Bounds on ground-state correlations in the pair-hopping model on a two-dimensional net with 10-rings and three sites per cell at n = 1/2

Spin-½ electrons move on an infinite two-dimensional lattice with sites A, B and C in each cell. Each cell's bonds, with the far end's cell offset in brackets, are of three types:
  α: A–C
  β: B–C, C–B(0,1)
  γ: A–A(1,1)
Coordination numbers are 3 for A and C, and 2 for B.

  H = Σ_bonds [−t T_ij − W P_ij] + Σ_sites U d_i,

with T_ij = Σ_σ (c†_iσ c_jσ + h.c.), n_i = n_i↑ + n_i↓, d_i = n_i↑ n_i↓ and P_ij = c†_i↑ c†_i↓ c_j↓ c_j↑ + h.c. Here t = 1, W = −2 and U = 2. There are n = 1/2 electrons per site, or 3/2 per cell, and e is the ground-state energy per site. What can be proved about ⟨d(A00)⟩ and ⟨S(B00)·S(C00)⟩, with S_i the spin at i, and about other local means, in any ground state averaged over the translations and point symmetries of H? Sites are named by position, so B10 is site B of cell (1,0).

Bounds and proved ranges are rounded outwards (lower ends down, upper ends up), and a tiny safety margin can shift even round values. Percentages and ratios come from the printed numbers.

Averaging also over spin rotations changes none of the means bounded here. The state's expectation values (moments) have the given density, and obey four more kinds of constraint. Minimizing and maximizing a mean over all symmetric moments that do so is a semidefinite program, whose dual certifies the range.

Positivity: ⟨O†O⟩ ≥ 0 for every O on one bond, and for all linear combinations of the following. Operators are taken from windows: those of radius 0 and 1, counted in bonds, around the sites A00 B00 C00 A11 B11 C11 hold 6 and 12 sites. The largest supplies c_i; b_i. That of radius 0 supplies S_i; {n_i, n_i²}; c_i c_i; c†_i c_j; c_i c_j; ñ_i c_j; S_i c_j; c†_i c_j c_j; S_i S_j. Here a pair i, j is a bond; ñ_i = n_i − 1; b_iσ = (2n_i,−σ − 1)c_iσ. Adjoints and all spin components are included. Positivity is also imposed for all O on the sites A00 B00 C00, A00 C00 A11, B00 C00 B01, C00 B01 C01 and A00 A11 A22. These involve 781 moments and give e ≥ −1.019.

Energy: a ground state lies below every trial state. Uncorrelated sites, filled at random so as to minimize just the on-site terms, have energy 0. A Hartree–Fock state in a doubled cell (local spins up to 0.24, hardly any net spin) gives e ≤ −0.766. Separate strips holding 11/12 of the bonds, in matrix-product states of bond dimension 120, give e ≤ −0.827. So the moments' energy is held below −0.827.

Stationarity: ⟨[H, O]⟩ = 0 for every number-conserving O. A search among O of low degree gave twelve independent equations with no new moments, raising the bound to −1.017. Examples follow. We write R_kij = c†_k↑ c†_k↓ (c_i↓ c_j↑ + c_j↓ c_i↑) + h.c.
O = Σ_σ c†_iσ c_jσ − h.c., with i = C00, j = A00, gives after merging equivalent terms
  −2⟨n(A00)⟩ + 2⟨n(C00)⟩ − 2⟨T(A00,B00)⟩ + 2⟨T(C00,A11)⟩ + 4⟨R(B00,A00,C00)⟩ − 4⟨R(A11,A00,C00)⟩ = 0.
Without stationarity, the moments found at the lowest and highest ⟨d(A00)⟩ make it 0.25 and −0.75.
O = Σ_σ c†_iσ c_jσ − h.c., with i = C01, j = B01, gives after merging equivalent terms
  −2⟨n(B01)⟩ + 2⟨n(C01)⟩ − ⟨T(A01,B01)⟩ − ⟨T(B01,B02)⟩ + ⟨T(C00,C01)⟩ + 2⟨R(A01,B01,C01)⟩ + 2⟨R(B01,C01,B02)⟩ − 2⟨R(C00,B01,C01)⟩ = 0.
Without stationarity, the moments found at the lowest and highest ⟨d(A00)⟩ make it 0.05 and −0.09.

Stability: the state is a ground state of H − μN for some chemical potential μ, so ⟨O†[H − μN, O]⟩ ≥ 0. This is imposed for linear combinations of one-site operators from the window of radius 0. Since μ is unknown, they have to conserve N. For Hermitian O it is the sum rule ⟨[O, [H, O]]⟩ ≥ 0, and with X_ij = Σ_σ (c†_iσ c_jσ + h.c.) n_i,−σ:
  O = n(A00) gives ⟨T(A00,C00)⟩ − 8⟨P(A00,C00)⟩ + 2⟨T(A00,A11)⟩ − 16⟨P(A00,A11)⟩ ≥ 0;
  O = d(A00) gives −2⟨P(A00,C00)⟩ + ⟨X(A00,C00)⟩ − 4⟨P(A00,A11)⟩ + 2⟨X(A00,A11)⟩ ≥ 0;
  O = Sᶻ(A00) gives 0.25⟨T(A00,C00)⟩ + 0.5⟨T(A00,A11)⟩ ≥ 0.

The table has the proved ranges as constraints are added, and then as some are weakened again.
constraints | ⟨d(A00)⟩ | ⟨S(B00)·S(C00)⟩ | seconds
single bonds and energy | 0.000 to 0.526 | −0.413 to 0.095 | 0.1
positivity and energy | 0.000 to 0.431 | −0.236 to 0.062 | 2
+ stationarity | 0.000 to 0.403 | −0.204 to 0.058 | 2
+ stability | 0.000 to 0.403 | −0.204 to 0.058 | 2
all four, with the mean-field ceiling −0.766 | 0.000 to 0.435 | −0.220 to 0.070 | 2
no energy ceiling | 0.000 to 0.602 | −0.305 to 0.172 | 2
no energy ceiling and no stability | 0.000 to 0.609 | −0.306 to 0.172 | 2
For ⟨d(A00)⟩, stationarity narrows the range by 6.5%. With no ceiling it is 1.5 times as wide. For ⟨S(B00)·S(C00)⟩, stationarity narrows the range by 12%. With no ceiling it is 1.8 times as wide.

With all constraints, the proved ranges are these, beside uncertified values.
mean | bonds apart | proved range | best trial state | mean field
⟨n(A00)⟩ | 0 | 0.174 to 0.938 | 0.471 | 0.530
⟨n(C00)⟩ | 0 | 0.285 to 0.898 | 0.612 | 0.592
⟨n(B00)⟩ | 0 | 0.120 to 0.747 | 0.416 | 0.378
⟨d(A00)⟩ | 0 | 0.000 to 0.403 | 0.014 | 0.036
⟨d(B00)⟩ | 0 | 0.000 to 0.249 | 0.006 | 0.036
⟨d(C00)⟩ | 0 | 0.000 to 0.347 | 0.052 | 0.028
⟨T(A00,A11)⟩ | 1 | −0.147 to 1.148 | 0.463 | 0.649
⟨T(B00,C00)⟩ | 1 | −0.001 to 1.002 | 0.712 | 0.712
⟨T(A00,C00)⟩ | 1 | −0.227 to 1.194 | 0.826 | 0.665
⟨S(B00)·S(C00)⟩ | 1 | −0.204 to 0.058 | −0.064 | −0.038
⟨S(A00)·S(A11)⟩ | 1 | −0.299 to 0.102 | −0.039 | 0.004
⟨S(A00)·S(C00)⟩ | 1 | −0.300 to 0.093 | −0.096 | −0.086
⟨n(A00) n(A11)⟩ | 1 | 0.000 to 0.690 | 0.175 | 0.192
⟨n(A00) n(C00)⟩ | 1 | 0.000 to 0.579 | 0.200 | 0.256
⟨n(B00) n(C00)⟩ | 1 | 0.000 to 0.356 | 0.184 | 0.122
⟨P(B00,C00)⟩ | 1 | −0.509 to 0.070 | 0.009 | 0.025

The sign of the spin correlation is left open for ⟨S(B00)·S(C00)⟩, ⟨S(A00)·S(A11)⟩ and ⟨S(A00)·S(C00)⟩. The ranges exclude none of the mean-field values. The energy itself is known to 23% of the 0.827 gained over the uncorrelated sites: −1.017 ≤ e ≤ −0.827.